A sum of squares for three coupled anharmonic coordinates

(a) A particle in three dimensions has H = −∇² + V with V = x⁴/4 + 9x²z² + y⁴ + xy/2 − y²/4 + z² (ħ²/2m = 1). E₀ is its lowest energy. Enclose E₀ between a sum of squares and a Gaussian.
(b) As in (a), with V = x⁴/4 + 9x²z² + 2y⁴ + xy/2 − y²/4 + z².
(c) As in (a), with V = x⁴/4 + 9x²z² + 4y⁴ + xy/2 − y²/4 + z².

Bounds are rounded outwards (lower ones down, upper ones up). Gaps and percentages come from the rounded numbers as printed.

(a) For any real vector field W, H = ΣAᵢ†Aᵢ + U with Aᵢ = ∂ᵢ + Wᵢ and U = V + div W − |W|². So E₀ ≥ min U.

W = (x/2, y/2, z/2) has div W = 3/2 and |W|² = x²/4 + y²/4 + z²/4, so
  U = x⁴/4 + 9x²z² + y⁴ − x²/4 + xy/2 − y²/2 + 3z²/4 + 3/2
    = (1/4)(x² − y² − 1/2)² + (3/4)(y² − 1/2)² + (1/2)(xy + 1/2)² + 9x²z² + 3z²/4 + 9/8
and E₀ ≥ 9/8 > 1.12.

W = (x/2, y, z) has div W = 5/2 and |W|² = x²/4 + y² + z², so
  U = x⁴/4 + 9x²z² + y⁴ − x²/4 + xy/2 − 5y²/4 + 5/2
    = (1/4)(x² − y² − 1/2)² + (3/4)(y² − 1)² + (1/2)(xy + 1/2)² + 9x²z² + 25/16
and E₀ ≥ 25/16 > 1.56.

W = (2x/3 + y/6, x/6 + y, z) has div W = 8/3 and |W|² = 17x²/36 + 5xy/9 + 37y²/36 + z², so
  U = x⁴/4 + 9x²z² + y⁴ − 17x²/36 − xy/18 − 23y²/18 + 8/3
    = (1/4)(x² − 2y²/5 − 17/18)² + (24/25)(y² − 55/72)² + (1/5)(xy − 5/36)² + 9x²z² + 203/108
and E₀ ≥ 203/108 > 1.87.

Upper bound. Let ψ² be Gaussian with covariance C = [[α, κ, 0], [κ, β, 0], [0, 0, δ]] and mean 0, so that its kinetic energy is tr C⁻¹/4. Here ⟨V⟩ = 3α²/4 + 9αδ + 3β² + κ/2 − β/4 + δ. With α = 1/3, β = 1/3, δ = 1/4 and κ = −1/60, E₀ ≤ (100/133 + 100/133 + 1) + (1/12 + 3/4 + 1/3 − 1/120 − 1/12 + 1/4) = 20369/5320 < 3.83.

So 1.87 ≤ E₀ ≤ 3.83, a gap of 52% of the zero-point energy (3.80). Numerically (uncertified) E₀ ≈ 3.681. On the same scale the lower bounds 1.12, 1.56 and 1.87 miss it by 67%, 56% and 48%, and the upper by 3.9%.

(b) W = (x, y, z) has div W = 3 and |W|² = x² + y² + z², so
  U = x⁴/4 + 9x²z² + 2y⁴ − x² + xy/2 − 5y²/4 + 3
    = (1/4)(x² − y² − 2)² + (7/4)(y² − 9/14)² + (1/2)(xy + 1/2)² + 9x²z² + 129/112
and E₀ ≥ 129/112 > 1.15.

W = (x/2, y, z) has div W = 5/2 and |W|² = x²/4 + y² + z², so
  U = x⁴/4 + 9x²z² + 2y⁴ − x²/4 + xy/2 − 5y²/4 + 5/2
    = (1/4)(x² − y² − 1/2)² + (7/4)(y² − 3/7)² + (1/2)(xy + 1/2)² + 9x²z² + 223/112
and E₀ ≥ 223/112 > 1.99.

W = (x/2 + y/6, x/6 + 7y/6, z) has div W = 8/3 and |W|² = 5x²/18 + 5xy/9 + 25y²/18 + z², so
  U = x⁴/4 + 9x²z² + 2y⁴ − 5x²/18 − xy/18 − 59y²/36 + 8/3
    = (1/4)(x² − y² − 5/9)² + (7/4)(y² − 23/42)² + (1/2)(xy − 1/18)² + 9x²z² + 6239/3024
and E₀ ≥ 6239/3024 > 2.06.

Upper bound. Here ⟨V⟩ = 3α²/4 + 9αδ + 6β² + κ/2 − β/4 + δ. With α = 1/4, β = 1/4, δ = 1/4 and κ = 0, E₀ ≤ (1 + 1 + 1) + (3/64 + 9/16 + 3/8 − 1/16 + 1/4) = 267/64 < 4.18.

So 2.06 ≤ E₀ ≤ 4.18, a gap of 52% of the zero-point energy (4.05). Numerically (uncertified) E₀ ≈ 3.978. On the same scale the lower bounds 1.15, 1.99 and 2.06 miss it by 70%, 49% and 47%, and the upper by 5.0%.

(c) W = (x, y, z) has div W = 3 and |W|² = x² + y² + z², so
  U = x⁴/4 + 9x²z² + 4y⁴ − x² + xy/2 − 5y²/4 + 3
    = (1/4)(x² − y² − 2)² + (15/4)(y² − 3/10)² + (1/2)(xy + 1/2)² + 9x²z² + 123/80
and E₀ ≥ 123/80 > 1.53.

W = (x/2, 3y/2, z) has div W = 3 and |W|² = x²/4 + 9y²/4 + z², so
  U = x⁴/4 + 9x²z² + 4y⁴ − x²/4 + xy/2 − 5y²/2 + 3
    = (1/4)(x² − 2y² − 1/2)² + 3(y² − 1/2)² + (xy + 1/4)² + 9x²z² + 17/8
and E₀ ≥ 17/8 > 2.12.

W = (x/2 + y/6, x/6 + 5y/3, z) has div W = 19/6 and |W|² = 5x²/18 + 13xy/18 + 101y²/36 + z², so
  U = x⁴/4 + 9x²z² + 4y⁴ − 5x²/18 − 2xy/9 − 55y²/18 + 19/6
    = (1/4)(x² − y² − 5/9)² + (15/4)(y² − 4/9)² + (1/2)(xy − 2/9)² + 9x²z² + 251/108
and E₀ ≥ 251/108 > 2.32.

Upper bound. Here ⟨V⟩ = 3α²/4 + 9αδ + 12β² + κ/2 − β/4 + δ. With α = 1/4, β = 1/4, δ = 1/4 and κ = 0, E₀ ≤ (1 + 1 + 1) + (3/64 + 9/16 + 3/4 − 1/16 + 1/4) = 291/64 < 4.55.

So 2.32 ≤ E₀ ≤ 4.55, a gap of 51% of the zero-point energy (4.39). Numerically (uncertified) E₀ ≈ 4.342. On the same scale the lower bounds 1.53, 2.12 and 2.32 miss it by 64%, 51% and 46%, and the upper by 4.7%.